Bounds without integrals for a linear rotor in an axial field

(a) A linear rotor has H = L² + V with V = 2 cos θ + 6 cos²θ, in units of its rotational constant. E₀ is its lowest energy. Enclose E₀ between the extremes of local energies.
(b) As in (a), with V = 16 cos θ + 6 cos²θ.

Bounds are rounded outwards (lower ones down, upper ones up). Gaps and percentages come from the rounded numbers as printed.

(a) The ground state has no node, so work among functions of θ alone. Here ∇²ψ = ψ″ + ψ′ cot θ, with weight sin θ. With c = cos θ ∈ [−1, 1], V = 6c² + 2c.

The positive function φ = exp(−∫W dθ) has the local energy U = Hφ/φ = V + div W − W², where div W = W′ + W cot θ. Barta's inequality gives E₀ ≥ inf U. If φ has finite energy, its energy is an average of U, so E₀ ≤ sup U too.

With W = ac sin θ, U = a²c⁴ + (−a² + 3a + 6)c² + 2c − a, and inf U is largest near a = −1.06. For W = −c sin θ,
  div W = 1 − 3c² and W² = c² − c⁴
  U = c⁴ + 2c² + 2c + 1
  U − 1/2 = c⁴ + 2c² + 2c + 1/2 = 2(c + 1/2)² + c⁴ ≥ 0
so E₀ ≥ 1/2 = 0.5.

The same form can make sup U small instead. For W = −(5c/2) sin θ,
  div W = 5/2 − 15c²/2 and W² = 25c²/4 − 25c⁴/4
  U = 25c⁴/4 − 31c²/4 + 2c + 5/2
  3 − U = −25c⁴/4 + 31c²/4 − 2c + 1/2 = (1 − c)[(c − 1/8)²(25c/4 + 125/16) + (91c/256 + 387/1024)] ≥ 0
so E₀ ≤ 3. Here φ is smooth and bounded.

With W = (bc + a) sin θ, U = b²c⁴ + 2abc³ + (a² − b² + 3b + 6)c² + (−2ab + 2a + 2)c − a² − b, and inf U is largest near a = −0.443 and b = −1.49. For W = (−3c/2 − 9/20) sin θ,
  div W = −9c²/2 − 9c/10 + 3/2 and W² = −9c⁴/4 − 27c³/20 + 819c²/400 + 27c/20 + 81/400
  U = 9c⁴/4 + 27c³/20 − 219c²/400 − c/4 + 519/400
  U − 61/50 = (c − 3/10)²[(9/4)(c + 3/5)² + 211/6320] + (841/31600)(c + 71/290)² ≥ 0
so E₀ ≥ 61/50 = 1.22.

The same form can make sup U small instead. For W = (−2c − 1) sin θ,
  div W = −6c² − 2c + 2 and W² = −4c⁴ − 4c³ + 3c² + 4c + 1
  U = 4c⁴ + 4c³ − 3c² − 4c + 1
  2 − U = −4c⁴ − 4c³ + 3c² + 4c + 1 = 4(c + 1)(1 − c)(c + 1/2)² ≥ 0
so E₀ ≤ 2. Here φ is smooth and bounded.

So 1.22 ≤ E₀ ≤ 2.00, a gap of 51% of the zero-point energy (1.52). Numerically (uncertified) E₀ ≈ 1.357. On the same scale the lower bounds 0.50 and 1.22 miss it by 56% and 9.0%, and the upper bounds 3.00 and 2.00 by 108% and 42%.

(b) With c = cos θ ∈ [−1, 1], V = 6c² + 16c.

With W = (bc + a) sin θ, U = b²c⁴ + 2abc³ + (a² − b² + 3b + 6)c² + (−2ab + 2a + 16)c − a² − b, and inf U is largest near a = −2.63 and b = −1.08. For W = (−11c/10 − 53/20) sin θ,
  div W = −33c²/10 − 53c/10 + 11/10 and W² = −121c⁴/100 − 583c³/100 − 93c²/16 + 583c/100 + 2809/400
  U = 121c⁴/100 + 583c³/100 + 681c²/80 + 487c/100 − 2369/400
  U + 69/10 = (c + 1)[(c + 1/2)²(121c/100 + 89/28) + (81/350)(c + 8/9)²] ≥ 0
so E₀ ≥ −69/10 = −6.9.

The same form can make sup U small instead. For W = (−6c − 8) sin θ,
  div W = −18c² − 16c + 6 and W² = −36c⁴ − 96c³ − 28c² + 96c + 64
  U = 36c⁴ + 96c³ + 16c² − 96c − 58
  −39/8 − U = −36c⁴ − 96c³ − 16c² + 96c + 425/8 = (c + 7/8)²[(1 − c)(36c + 69) + 5/16] + (59/1024 − c/32) ≥ 0
so E₀ ≤ −39/8 < −4.87. Here φ is smooth and bounded.

So −6.90 ≤ E₀ ≤ −4.87, a gap of 64% of the zero-point energy (3.16). Numerically (uncertified) E₀ ≈ −6.842. On the same scale the lower bound misses it by 1.8%, and the upper by 62%.